Metropolis dynamics of a binary source with two bits of memory

A doubly infinite stationary sequence of bits continues with a 1 after 00, 01, 10 and 11 with probabilities 1/3, 3/4, 1/2 and 1/3. Each site flips at the rate min(1, new probability/old probability). Bound the generator's gap Δ in equilibrium.

All bounds are rounded outwards (lower ones down, upper ones up), and the certificate's g − Σa is rounded down. The percentage width comes from the printed bounds, as does the percentage after “at least”, which is rounded down.

Minus the generator is H = Σhᵢ, where hᵢ flips site i (the dot), and is a projector times the sum g of its two rates:
context | 0 → 1 | 1 → 0 | g
00·00 | 9/64 | 1 | 73/64
00·01 10·00 | 9/32 | 1 | 41/32
00·10 01·00 | 1 | 1/3 | 4/3
00·11 11·00 | 1/2 | 1 | 3/2
01·01 10·10 | 1 | 1/6 | 7/6
01·10 | 1 | 3/16 | 19/16
01·11 11·10 | 8/9 | 1 | 17/9
10·01 | 9/16 | 1 | 25/16
10·11 11·01 | 1 | 1 | 2
11·11 | 4/27 | 1 | 31/27

Path coupling gives Δ ≥ κ if a one-site difference between two copies always heals faster, by κ, than it spreads. It spreads to a neighbour at the difference of that neighbour's two flip rates. The worst contexts, one for each net rate:
context | healing rate | spreading rates at offsets −2,−1,1,2 | net
0111·1101 | 31/27 | 13/16, 0, 5/6, 5/6 | −575/432
0110·1011 | 7/6 | 1/6, 23/27, 5/6, 20/27 | −77/54
0011·1100 | 31/27 | 2/3, 5/6, 5/6, 2/3 | −50/27
0011·1101 | 31/27 | 2/3, 5/6, 5/6, 5/6 | −109/54
1011·1101 | 31/27 | 5/6, 5/6, 5/6, 5/6 | −59/27
So it fails.

On 2 free sites (in parentheses) between fixed ones, the slowest blocks of H are
00(00,01,10,11)00: [[54,−27,−27,0], [−192,384,0,−192], [−192,0,384,−192], [0,−64,−64,128]]/192, characteristic polynomial x(x − 2)(96x² − 283x + 109), eigenvalues 0, 0.456, 2, 2.49
00(00,01,10,11)01 (and 1 more with this spectrum): [[81,−54,−27,0], [−192,384,0,−192], [−192,0,384,−192], [0,−64,−32,96]]/192, characteristic polynomial x(x − 2)(128x² − 374x + 145), eigenvalues 0, 0.460, 2, 2.46
01(00,01,10,11)10: [[36,−18,−18,0], [−3,19,0,−16], [−3,0,19,−16], [0,−18,−18,36]]/18, eigenvalues 0, 19/18, 2, 55/18
01(00,01,10,11)11 (and 1 more with this spectrum): [[108,−54,−54,0], [−54,102,0,−48], [−9,0,17,−8], [0,−54,−54,108]]/54, characteristic polynomial x(x − 2)(486x² − 2043x + 1360), eigenvalues 0, 0.829, 2, 3.37
10(00,01,10,11)01: [[54,−27,−27,0], [−96,192,0,−96], [−96,0,192,−96], [0,−16,−16,32]]/96, characteristic polynomial x(x − 2)(48x² − 139x + 52), eigenvalues 0, 0.441, 2, 2.45

On 3 free sites, the slowest blocks of H are
00(000,001,010,011,100,101,110,111)00: [[81,−27,−27,0,−27,0,0,0], [−192,438,0,−192,0,−54,0,0], [−192,0,576,−192,0,0,−192,0], [0,−64,−64,224,0,0,0,−96], [−192,0,0,0,438,−54,−192,0], [0,−192,0,0,−192,576,0,−192], [0,0,−64,0,−64,0,224,−96], [0,0,0,−192,0,−36,−192,420]]/192, eigenvalues 0, 0.458, 0.922, 2.02, 2.44, …
00(000,001,010,011,100,101,110,111)01 (and 1 more with this spectrum): [[108,−54,−27,0,−27,0,0,0], [−192,438,0,−192,0,−54,0,0], [−192,0,576,−192,0,0,−192,0], [0,−64,−32,192,0,0,0,−96], [−192,0,0,0,492,−108,−192,0], [0,−192,0,0,−192,576,0,−192], [0,0,−64,0,−64,0,320,−192], [0,0,0,−192,0,−36,−192,420]]/192, eigenvalues 0, 0.494, 1.04, 2.03, 2.61, …

A short certificate, checked exactly, is M = 0.5{h₁,h₂} + 0.5{h₂,h₃} + {h₁,h₃} + ΣᵢΣ_P aᵢ(P) g(P) Pᵢ ≥ 0, where h = Σg(P) P, with one projector P for each context:
context | g | a₁, a₂, a₃ | g − Σa
00·00 | 73/64 | −0.15, 1.2, −0.13 | 0.220625
00·01 | 41/32 | −0.2, 1.05, 0.21 | 0.22125
00·10 | 4/3 | 0.7, 0.12, 0.29 | 0.223
00·11 | 3/2 | 0.85, 0.4, 0.03 | 0.22
01·00 | 4/3 | 0.3, 0.1, 0.71 | 0.223
01·01 | 7/6 | −0.06, 0.43, 0.57 | 0.226
01·10 | 19/16 | 0.5, 0, 0.46 | 0.2275
01·11 | 17/9 | 0.9, 0.05, 0.71 | 0.228
10·00 | 41/32 | 0.21, 1.05, −0.2 | 0.22125
10·01 | 25/16 | 0.8, −0.2, 0.74 | 0.2225
10·10 | 7/6 | 0.57, 0.43, −0.06 | 0.226
10·11 | 2 | 0.9, 0.2, 0.68 | 0.22
11·00 | 3/2 | 0.1, 0.33, 0.85 | 0.22
11·01 | 2 | 0.7, 0.2, 0.88 | 0.22
11·10 | 17/9 | 0.7, 0.05, 0.91 | 0.228
11·11 | 31/27 | 0.13, 0.65, 0.14 | 0.228
The anticommutators have total weight 1 at each distance up to 2, as in H², and farther terms commute and have products ≥ 0. So the translates of M add up to at most H² − 0.22H, and Δ ≥ 0.22.

The transfer matrix on 00, 01, 10, 11 is [[8,4,0,0], [0,0,3,9], [6,6,0,0], [0,0,8,4]]/12. From (3x − 1)(x − 1)(24x² + 8x + 5) = 0 its top eigenvalue is 1, with left vector (12, 8, 8, 9) and right (1, 1, 1, 1). So P(000) = 8/37, P(001) = 4/37, P(010) = 2/37, P(011) = 6/37, P(100) = 4/37, P(101) = 4/37, P(110) = 6/37, P(111) = 3/37.

Upper bounds. A test function Σₓe^(ikx)uₓ gives Δ ≤ f/S, its Dirichlet form over its variance, per site. Below, [w] is 1 where the string w occurs and 0 elsewhere. For u = [000] at k = 0, f sums probability × rate × |change|² over one direction of each move that contributes: 00(1→0)00 1/74 × 1 × 9; 00(1→0)01 1/74 × 1 × 4; 00(1→0)10 2/37 × 1/3 × 1; 00(1→0)11 1/37 × 1 × 1; 10(1→0)00 1/74 × 1 × 4; 10(1→0)01 1/74 × 1 × 1; 01(1→0)00 2/37 × 1/3 × 1; 11(1→0)00 1/37 × 1 × 1. S is the Fourier sum of the covariances at all distances, and both come from unrounded values. The best few distinct bounds from each length of string, with k the best multiple of π/2 or π/3 for each u:
u | mean | covariance at distance 0, 1, … | k | S | f | Δ ≤
[0] | 20/37 | 340/1369, 44/1369, −30/1369 | 0 | 0.3018 | 119/444 | 0.889
[00] | 12/37 | 300/1369, 152/1369, 160/4107 | 0 | 0.541 | 14/37 | 0.700
[11] | 9/37 | 252/1369, 30/1369, −44/1369 | 2π/3 | 0.2143 | 95/444 | 0.999
[000] | 8/37 | 232/1369, 400/4107, 608/12321 | 0 | 0.507 | 1/3 | 0.658
[101] | 4/37 | 132/1369, −16/1369, 5/2738 | 2π/3 | 0.142 | 73/444 | 1.16
[0000] | 16/111 | 0.123, 928/12321, 0.0433, 0.0219 | 0 | 0.424 | 11/37 | 0.702
Optimizing u on 3, 4, 5, 7, 9 sites (4, 8, 16, 64, 256 parameters, 0.7 s) gives Δ ≤ 0.582, 0.5639, 0.5606, 0.5592, 0.5591 at k = 0.

Lower bounds. Let εₘ be the least nonzero level of m consecutive terms with the worst fixed boundary. Terms more than 2 apart commute, so their products are ≥ 0, and ‖h‖ ≤ 2. Squaring the block and adding its translates, as Knabe did, then gives Δ ≥ (mεₘ − 2² × 2)/(m − 2), which no length below makes positive. More flexibly, a semidefinite program makes Σᵢⱼhᵢhⱼ/(m − |i − j|) − γΣhᵢ/m + Y⊗1 − 1⊗Y ≥ 0 on the block, where Y acts on the excited states of m − 1 terms, within each class of strings that they connect. Over all translates Y cancels and only distant products are missing, so H² ≥ γH and Δ ≥ γ.
m | largest matrix | εₘ ≥ | that boundary | unknowns in Y | γ | seconds
3 | 8 | 0.4582 | 00…00 | 96 | 0.458 | 0.08
4 | 16 | 0.4936 | 00…00 | 448 | 0.536 | 0.2
5 | 32 | 0.4959 | 00…00 | 1920 | 0.5514 | 2
6 | 64 | 0.5006 | 00…00 | 7936 | 0.5572 | 91
7 | 128 | 0.5133 | 00…00 | – | not run | 0.2
8 | 256 | 0.5177 | 00…00 | – | not run | 0.6

What mattered at m = 5. Each version of that inequality is limited by a worst block state (uncertified), whose products at distance 0, 1, … add up to about the best γ, in units of its energy.
version | % of its energy in the leading contexts | products by distance | γ
Y = 0 | 01·01: 15.8, 10·10: 15.8, 00·01: 10.7, 10·00: 10.7, the rest: 47.0 | 1.348, −0.761, −0.334, 0.014, 0.007 | 0.274
no products beyond distance 2 | 00·00: 20, 01·01: 11, 10·10: 11, 00·01: 9, the rest: 49 | 1.298, −0.659, −0.151 | 0.487
full | 00·00: 32, 00·10: 13, 01·00: 13, 00·01: 10, the rest: 32 | 1.276, −0.745, −0.015, 0.028, 0.007 | 0.5514

So 0.5572 ≤ Δ ≤ 0.5591, a width of 0.34% of the upper bound. The level ε₈ ≤ 0.5178, with 11, 18, 11, 10, 10, 11, 18, 11% of its energy on successive terms, lies at least 7.0% below Δ: the ends put it inside the bulk gap.